Density-matrix conditions for a seven-site cluster with 13 bonds in the extended Hubbard model

The seven sites have one orbital each, and the 13 bonds are 1–2–…–7, 1–7, 2–5, 2–7, 3–6, 3–7, 4–6 and 5–7. The Hamiltonian is H = −t Σ hᵢⱼ + U Σ nᵢ↑nᵢ↓ + V Σ (nᵢ − 1)(nⱼ − 1), where hᵢⱼ = Σσ (c†ᵢσ cⱼσ + h.c.) hops along a bond. Here t = −1, U = 2 and V = 0.5 on the bonds, so energies are in units of |t|.

We bound E₀, the lowest energy of this finite lattice model with seven electrons and any spin, by minimizing ⟨H⟩ under conditions that every two-electron density matrix obeys. The dual solutions are verified in interval arithmetic.

Bounds are rounded outwards (lower ones down, upper ones up). Gaps, gains and their percentages come from the printed numbers.

The one-electron levels are −2.422, −1.648, −0.628, −0.479, 0, 1.285 and 3.891, so seven free electrons leave an open shell, with one in the orbital at −0.479. The best determinant found gives E₀ ≤ −7.036 and a Lanczos vector of spin 1/2 over 1225 determinants gives E₀ ≤ −7.284, a correlation energy of 0.248.

Averaged over spin rotations and the symmetry (3↔5), the one- and two-electron density matrices have 437 distinct entries, which fix ⟨H⟩ and are tied by ⟨Σnᵢ⟩ = 7 and ⟨c†c(Σnᵢ − 7)⟩ = 0. Condition D asks for ⟨A†A⟩ ≥ 0 for every combination A of products cc, which gives blocks of 28 singlet and 21 triplet pairs. Alone, it lets all 21 electron pairs take the ground state of two electrons with the one-body terms divided by 6, after the products of charges are expanded. That energy is at least −1.1024 for a singlet and −1.0440 for a triplet, so E₀ ≥ 6.5 + 21×(−1.1024) = −16.6504. This puts 5.79 electrons in one orbital.

Q does the same for c†c†, and G for c†c less a constant, with 49 charge and 49 spin operators. T1 and T2 ask for ⟨A†A + AA†⟩ ≥ 0 with A made of ccc or of c†cc, in which three-electron terms cancel; T2 has 343 spin-½ and 147 spin-3/2 operators. Symmetry splits the blocks further.

conditions | largest block | seconds | E₀ ≥ | gap/correlation energy
DQ | 22 | 0.1 | −8.405 | 452%
DG | 37 | 0.2 | −7.568 | 115%
DQG | 37 | 0.3 | −7.458 | 70%
DQG + T1 | 76 | 0.7 | −7.389 | 42%
DQG + T2 terms within a bond | 60 | 0.4 | −7.458 | 70%
DQG + T2 terms on any two sites | 99 | 0.6 | −7.456 | 69%
DQG + T1 + T2 | 234 | 5.3 | −7.340 | 23%
DQG at Sᶻ = ½, without the spin average | 73 | 2.3 | −7.409 | 50%

The optima found violate the missing conditions by these lowest eigenvalues, for A with a unit vector of coefficients over distinct products of spin orbitals.

optimum | Q (singlet, triplet) | G (charge, spin) | T1 (spin ½, 3/2) | T2 (spin ½, 3/2)
D | −2.2, −2.2 | −4.5, −14 | −2.4, −2.4 | −14, −14
DQ | imposed | −0.66, −0.37 | −0.32, −0.18 | −0.69, −0.55
DG | −0.11, −0.014 | imposed | −0.12, −0.017 | −0.13, −0.022
DQG | imposed | imposed | −0.039, −0.015 | −0.033, −0.018
DQG + T1 | imposed | imposed | imposed | −0.0075, −0.011

A most violated T2 operator at the DQG optimum has 1%, 54% and 45% of its weight on one, two and three sites. Of the 0.118 that T1 and T2 gain together, T1 alone brings 58% and T2 within bonds 0%. Taking one block out of DQG lowers its unrounded bound by 0.706 for G's charge block, 0.114 for G's spin block, 0.083 for Q's singlets, 0.048 for D's singlets, 0.009 for D's triplets and 0.009 for Q's triplets. Some of the uncertified optimal moments compare with the symmetry-averaged trial state's as follows.

moment | DQ | DQG | all five | trial state
⟨n₁⟩ | 0.957 | 1.013 | 1.034 | 1.107
⟨n₂⟩ | 0.973 | 1.116 | 1.107 | 1.075
⟨n₃⟩ | 0.957 | 0.711 | 0.670 | 0.631
⟨n₄⟩ | 1.015 | 1.109 | 1.160 | 1.219
⟨n₆⟩ | 1.057 | 1.150 | 1.152 | 1.132
⟨n₁↑n₁↓⟩ | 0.070 | 0.156 | 0.188 | 0.247
⟨n₂↑n₂↓⟩ | 0.096 | 0.226 | 0.237 | 0.223
⟨n₃↑n₃↓⟩ | 0.080 | 0.056 | 0.058 | 0.054
⟨n₄↑n₄↓⟩ | 0.106 | 0.216 | 0.273 | 0.323
⟨n₆↑n₆↓⟩ | 0.149 | 0.258 | 0.278 | 0.274
⟨h₁₂⟩ | −0.699 | −1.028 | −1.012 | −1.055
⟨h₁₇⟩ | −0.874 | −0.944 | −1.042 | −1.213
⟨h₂₃⟩ | −0.558 | −0.531 | −0.550 | −0.572
⟨h₂₇⟩ | −0.500 | −0.772 | −0.736 | −0.577
⟨h₃₄⟩ | −0.549 | −0.743 | −0.768 | −0.848
⟨S₁·S₂⟩ | −0.128 | −0.172 | −0.147 | −0.149
⟨S₁·S₇⟩ | −0.207 | −0.146 | −0.158 | −0.199
⟨S₂·S₃⟩ | −0.094 | −0.035 | −0.034 | −0.031
⟨S₂·S₇⟩ | −0.034 | −0.086 | −0.055 | 0.0003
natural occupation 3 | 1.314 | 1.565 | 1.676 | 1.930
natural occupation 4 | 1.023 | 1.212 | 1.185 | 1.004
natural occupation 5 | 0.763 | 0.216 | 0.133 | 0.053

As the electron number N varies, the first three rungs give these lower bounds.

N | best determinant | trial spin | E₀ ≤ | DQ | DG | DQG | last gap/correlation energy
3 | −4.397 | 1/2 | −4.512 | −4.624 | −4.527 | −4.523 | 9.6%
4 | −6.359 | 0 | −6.625 | −7.000 | −6.647 | −6.643 | 6.8%
5 | −7.160 | 1/2 | −7.433 | −8.152 | −7.532 | −7.523 | 33%
6 | −7.470 | 1 | −7.660 | −8.746 | −7.872 | −7.824 | 86%
7 | −7.036 | 1/2 | −7.284 | −8.405 | −7.568 | −7.458 | 70%
8 | −6.251 | 0 | −6.483 | −7.318 | −6.672 | −6.576 | 40%
9 | −4.909 | 1/2 | −5.069 | −5.496 | −5.197 | −5.129 | 38%